Proving the ground-state spin of a seven-site cluster with 11 bonds as a site energy varies

The seven sites have one orbital each, and the 11 bonds are 1–2–3–4–5–6, 1–4, 1–5, 2–4, 2–5, 3–5 and 4–7. The Hamiltonian is H = −Σ tᵢⱼhᵢⱼ + U Σ nᵢ↑nᵢ↓, where hᵢⱼ = Σσ (c†ᵢσ cⱼσ + h.c.) hops along a bond. The hopping tᵢⱼ is −0.5 on 1–2 and 2–3, and −1 on the other bonds, with U = 4.

Let H(λ) be this Hamiltonian with the energy of sites 1 and 3 raised by λ. E(S) is the finite model's lowest energy with seven electrons and total spin S. Which spin is lowest at each point of 0.5 ≤ λ ≤ 2?

Lower bounds are rounded down, intervals where the spin is proved are rounded inwards, and those that contain a crossing outwards. Percentages come from the printed intervals.

Values on a grid prove nothing in between, but each E is a minimum of functions linear in λ, and so is concave. It therefore lies above the chord through any two lower bounds, between their points, and below the straight line ⟨H(λ)⟩ of any one trial state, whose slope is that state's occupation of the shifted sites. The lower bounds below come from verified Cholesky factorizations (the numbers of multiplets are 784 for S = 1/2 and 392 for S = 3/2; 0.9 s in all), and the lines from the lowest state at each point, rounded upwards.

λ | E(1/2) ≥ | line above E(1/2) | E(3/2) ≥ | line above E(3/2) | other spins ≥
0.5 | −2.6693 | −3.579 + 1.8197λ | −2.8146 | −3.8034 + 1.9778λ | −1.6841
1.2 | −1.4289 | −3.493 + 1.7202λ | −1.4522 | −3.7503 + 1.9152λ | −0.3617
1.32 | −1.2237 | −3.4677 + 1.7001λ | −1.2230 | −3.7369 + 1.9046λ | −0.1449
2 | −0.1120 | −3.2342 + 1.5612λ | 0.0510 | −3.6327 + 1.8419λ | 1.0627

The lines above E(3/2) from λ = 0.5 and 1.2 meet at λ ≈ 0.848243, at a height of −2.1257. The nearest rival chord, under E(1/2), is at −2.0522 there and clears both ends too, so S = 3/2 on that whole interval. Between λ = 1.2 and 1.32, the chord under E(1/2) minus the line −3.7503 + 1.9152λ above E(3/2) goes from 0.02316 to −0.001464, which gives S = 3/2 from 1.2 up to 1.312. The points were chosen one at a time, each near the middle of a long stretch that was still open. Using every interval's chords and the lines from its two ends, they decide this much:

point added | proved | share of the range left open
0.5 and 2 | S = 3/2 on (0.5, 1.03); S = 1/2 on (1.54, 2) | 34%
1.2 | S = 3/2 on (0.5, 1.28); S = 1/2 on (1.35, 2) | 4.7%
1.32 | S = 3/2 on (0.5, 1.3155); S = 1/2 on (1.3173, 2) | 0.12%

The quartet and the doublet cross somewhere in 1.3155 ≤ λ ≤ 1.3173. At λ = 1.32 their lines' slopes are 1.9046 and 1.7001, so raising λ favours the doublet.